Contact forces on a line: energy bounds for AAABC with masses 1 : 1 : 1

Particles on a continuous line, at zero total momentum, have H = Σpᵢ²/2mᵢ − Σgᵢⱼ δ(xᵢ − xⱼ), with ħ = 1, masses m_A = 1, m_B = 1 and m_C = 1, and couplings g_AA = 1, g_AB = 2, g_AC = 0 and g_BC = 2. Like particles are bosons. Bound the bottom E of the spectrum of AAABC, and test its stability.

Bounds given as decimals are rounded outwards (lower ones down, upper ones up), and decimal values of ε down. Percentages come from the printed numbers.

Pairs. If the kinetic energy is shared out as Σaᵢⱼpᵢⱼ², with pᵢⱼ conjugate to xᵢ − xⱼ, each attractive pair contributes at least −g²/4a. With μ the reduced mass, the naive a = 1/(8μ) drops the pairs' overall motion, and Hall and Post's a = (mᵢ + mⱼ)/(2μΣm) does not. Their optimized version also mixes spectators' momenta into each pᵢⱼ (particles are numbered alphabetically). Percentages are gaps to the best upper bound, relative to its size.
The attractive pairs AA, AB and BC get a = (1/4, 1/4, 1/4) and E ≥ 3 × (−1) + 3 × (−4) − 4 = −19 (170%), or a = (2/5, 2/5, 2/5) and E ≥ 3 × (−5/8) + 3 × (−5/2) − 5/2 = −95/8 (69%). With p₁₂ = (p₁ − p₂)/2, p₁₄ = (p₁ − p₄)/2 − (3/25)(p₂ + p₃) − (9/50)p₅ and p₄₅ = (p₄ − p₅)/2 + (53/170)(p₁ + p₂ + p₃), the shares can be a = (0.34988, 0.61785, 0.80892), rounded down, and E ≥ −8.236 (17%).

Orderings. Cut space into the orderings of the particles, and split each contact's g into shares y and y′ for the two orderings that meet there. In one ordering, give the particles numbers u that step up by y from left to right. Completing the squares |∂ᵢΨ + 2mᵢuᵢΨ|², with Σmu shifted to 0, absorbs those shares and leaves the energy ε = −2[Σmu² − (Σmu)²/Σm], so E ≥ min ε. One choice is y = g/2. Another is Barta's, 2mᵢuᵢ = −∂ᵢ ln ψ for ψ = exp(−Σκᵢⱼ|xᵢ − xⱼ|) with κ = μg, and then ε is ψ's local energy. Mirror images are counted together.
Here κ = 1/2 (AA), 1 (AB), 0 (AC) and 1 (BC).
ordering | ε for y = g/2 | 2mu from ψ | its ε
AAABC | −58/5 | −2, −1, 0, 2, 1 | −5
AAACB | −22/5 | −2, −1, 0, −1, 4 | −11
AABAC | −52/5 | −2, −1, 0, 2, 1 | −5
AABCA | −52/5 | −2, −1, 0, 1, 2 | −5
AACAB | −12/5 | −2, −1, −1, 0, 4 | −11
AACBA | −8 | −2, −1, −1, 2, 2 | −7
ABAAC | −47/5 | −2, −2, 1, 2, 1 | −7
ABACA | −32/5 | −2, −2, 1, 1, 2 | −7
ACAAB | −17/5 | −2, −1, −1, 0, 4 | −11
BAAAC | −28/5 | −4, 0, 1, 2, 1 | −11
Halving is limited by AAABC, where u = (0, 1/2, 1, 2, 3) and E ≥ −2[57/4 − (13/2)²/5] = −58/5 (65%). Barta's choice is limited by AAACB, and gives E ≥ −11 (56%).

Best shares. Maximizing min ε, with y + y′ ≥ g at each contact, is a convex problem, whose solution is rounded here. The last column compares its multipliers with the orderings' probabilities in the best one-term trial state, each rounded so that they add up to 1.
ordering | y | ε | probability
AAABC | 0.5, 0.5, 1.06, 0.1 | −7.232 | 0.132 / 0.159
AAACB | 0.5, 0.5, −0.42, 1.9 | −7.157 | 0.085 / 0.064
AABAC | 0.5, 0.83, 0.94, −0.37 | −7.164 | 0.144 / 0.164
AABCA | 0.5, 0.7, 0.71, 0.37 | −7.197 | 0.092 / 0.104
AACAB | 0.5, 0, 0.42, 1.55 | −7.186 | 0.065 / 0.054
AACBA | 0.5, −0.02, 1.29, 0.45 | −7.204 | 0.084 / 0.086
ABAAC | 0.56, 1.17, 0.5, −0.38 | −7.174 | 0.137 / 0.139
ABACA | 0.47, 1.3, 0.02, 0.38 | −7.158 | 0.084 / 0.088
ACAAB | 0.39, 0, 0.5, 1.53 | −7.215 | 0.065 / 0.055
BAAAC | 1.44, 0.5, 0.5, −0.39 | −7.212 | 0.112 / 0.087
So E ≥ −7.232, and with six decimals in y, E ≥ −7.190 (2.1%, 0.09 s).

Upper bounds. The state exp(−Σ c × gap between neighbours) is continuous if each rate c depends only on the two groups that the gap separates, and an ordering then has weight Π1/c, as does its mirror image.
Barta's ψ has c = 2 (A|AABC), 4 (B|AAAC), 1 (C|AAAB), 3 (AA|ABC), 4 (AB|AAC), 3 (AC|AAB) and 3 (BC|AAA), and the weighted mean of its ε gives E ≤ −34/5. Rates (2.2, 3.5, 1.4, 3.3, 3.9, 3.2, 3.3) give −6.994, and a sum of six such terms gives −7.041 (4.1 s).

Result. The same method bounds the fragments, whose energies are the break-up thresholds. For the whole cluster, −7.190 ≤ E ≤ −7.041. The thresholds obey E(AAAB) ≥ −5.860, E(AABC) ≥ −4.122, E(AAB) + E(AC) ≥ −2.873 and E(ABC) + E(AA) ≥ −2.394, and the rest are no lower than the last, so AAABC is stable by at least 1.1.